Positive kernels for the spin-1 chain with Heisenberg couplings 2/(r(r + 1)) and short-range Heisenberg bonds

Each site n ∈ ℤ has a spin Sₙ of length 1 (ħ = 1), and

H = Σₙ Σᵣ J(r) Sₙ·Sₙ₊ᵣ + Σₙ [−0.5 Sₙ·Sₙ₊₁],

with J(r) = 2/(r(r + 1)) for every r ≥ 1. Bound the ground-state energy per site, e, with no cut-off on the range.

Bounds are rounded outwards (lower ones down, upper ones up), and each term of a lower bound, such as the self-energy, is rounded down. Gaps and percentages come from the printed numbers.

For a block of ℓ adjacent spins with total spin T, let Q(ℓ) = T² ≥ 0. Summed over positions, it holds each pair at distance r < ℓ with weight 2(ℓ − r), and each Sₙ² with weight ℓ. Since J = 1, 1/3, 1/6, 1/10, 1/15, 1/21, … is convex, the numbers a(ℓ) = [J(ℓ − 1) − 2J(ℓ) + J(ℓ + 1)]/2 are positive: a(4) = 1/60, a(5) = 1/140, a(6) = 1/280, a(7) = 1/504, …. Per site, the sum of a(ℓ)Q(ℓ) over ℓ ≥ 4 is ½G(0) Sₙ² + Σᵣ G(r) Sₙ·Sₙ₊ᵣ, where G equals J for r ≥ 3 and continues inwards along a straight line, G(2) = 7/30, G(1) = 3/10 and G(0) = 11/30. G is called a positive kernel because this operator is nonnegative.

Taking that operator out of H leaves J − G = 7/10 at r = 1 and 1/10 at r = 2, the short-range terms, and the self-energy −(11/60) Sₙ² = −11/30. Apart from that constant, this is the sum of the translates of

K = (1/10) (S₁·S₂ + S₂·S₃ + S₁·S₃),

and so at least K's lowest level per site. The sectors of K begin at −0.3 for total spin 0 (1 multiplet), −0.2 for 1 (3), 0 for 2 (2) and 0.3 for 3 (1). So e ≥ −0.3 − 0.3667 = −0.6667.

A matrix-product state of bond dimension 24, with blocks of over 49 spins bounded piecewise by Cauchy–Schwarz, gives e ≤ −0.5412. It has ⟨Q(4)⟩ = 1.57, ⟨Q(5)⟩ = 1.52, ⟨Q(6)⟩ = 1.53, ⟨Q(7)⟩ = 1.53 and ⟨Q(12)⟩ = 1.53. Its Σ a(ℓ)⟨Q(ℓ)⟩ over 4 ≤ ℓ ≤ 49 is 0.051, which is 41% of the gap from −0.5412 down to −0.6667.

Using only blocks with ℓ ≥ 6 gives G(0), …, G(4) ≈ 0.161905, 0.1429, 0.1238, 0.1048, 0.0857, so J − G ≈ 0.8571, 0.2095, 0.0619, 0.0143. Sharing each remaining term unevenly among its copies on five spins gives

K = 0.05 S₁·S₂ + 0.13 S₂·S₃ + 0.1271 S₃·S₄ + 0.05 S₄·S₅ + 0.07 S₁·S₃ + 0.0695 S₂·S₄ + 0.07 S₃·S₅ + 0.03 S₁·S₄ + 0.0319 S₂·S₅ + 0.0143 S₁·S₅.

The lowest sectors of K begin at −0.40204 for total spin 0, −0.398 for 1, −0.354 for 2 and −0.265 for 3. So e ≥ −0.4021 − 0.1620 (self-energy) − 0.0002 (rounding of the couplings) = −0.5643.

Below, couplings that fit in a cluster are bounded by minimizing over density matrices with equal left and right marginals. The longer ones are each set to their least value, −2 J(r), or absorbed in a kernel that equals J at those distances. It is the straight line, or an optimized one that may hold any squares of weighted sums of 25 adjacent spins. A gap is the distance to −0.5412 as a fraction of |e| ≈ 0.5412.

spins | ΣJ beyond the cluster | bond by bond | gap | straight line | gap | optimized | gap | its time
3 | 0.67 | −2.167 | 300% | −0.6667 | 23% | −0.610 | 13% | 0.05 s
4 | 0.50 | −1.667 | 208% | −0.578 | 6.8% | −0.557 | 2.9% | 0.06 s
5 | 0.40 | −1.431 | 164% | −0.564 | 4.2% | −0.5488 | 1.4% | 0.1 s
6 | 0.33 | −1.270 | 135% | −0.556 | 2.7% | −0.5460 | 0.89% | 0.3 s
7 | 0.29 | −1.157 | 114% | −0.5493 | 1.5% | −0.5432 | 0.37% | 3 s

Altogether −0.5432 ≤ e ≤ −0.5412. The lower bound comes from the table's optimized entry for seven spins, by a separate certificate that is not printed. On seven spins the optimized kernel leaves a gap of 0.0020, 308 times smaller than the 0.6158 from bounding far bonds one by one. The kernels there, and the uncertified means of Sₙ·Sₙ₊ᵣ, are:

r | J | straight-line G | optimized G | mean with the optimized G | in the trial state
0 | – | 0.091 | 0.101 | – | –
1 | 1.0 | 0.083 | 0.098 | −1.272 | −1.267
2 | 0.33 | 0.075 | 0.090 | 0.280 | 0.269
3 | 0.17 | 0.067 | 0.081 | 0.045 | 0.045
4 | 0.10 | 0.060 | 0.069 | −0.121 | −0.073
5 | 0.067 | 0.052 | 0.057 | 0.180 | 0.032
6 | 0.048 | 0.044 | 0.046 | −0.304 | −0.006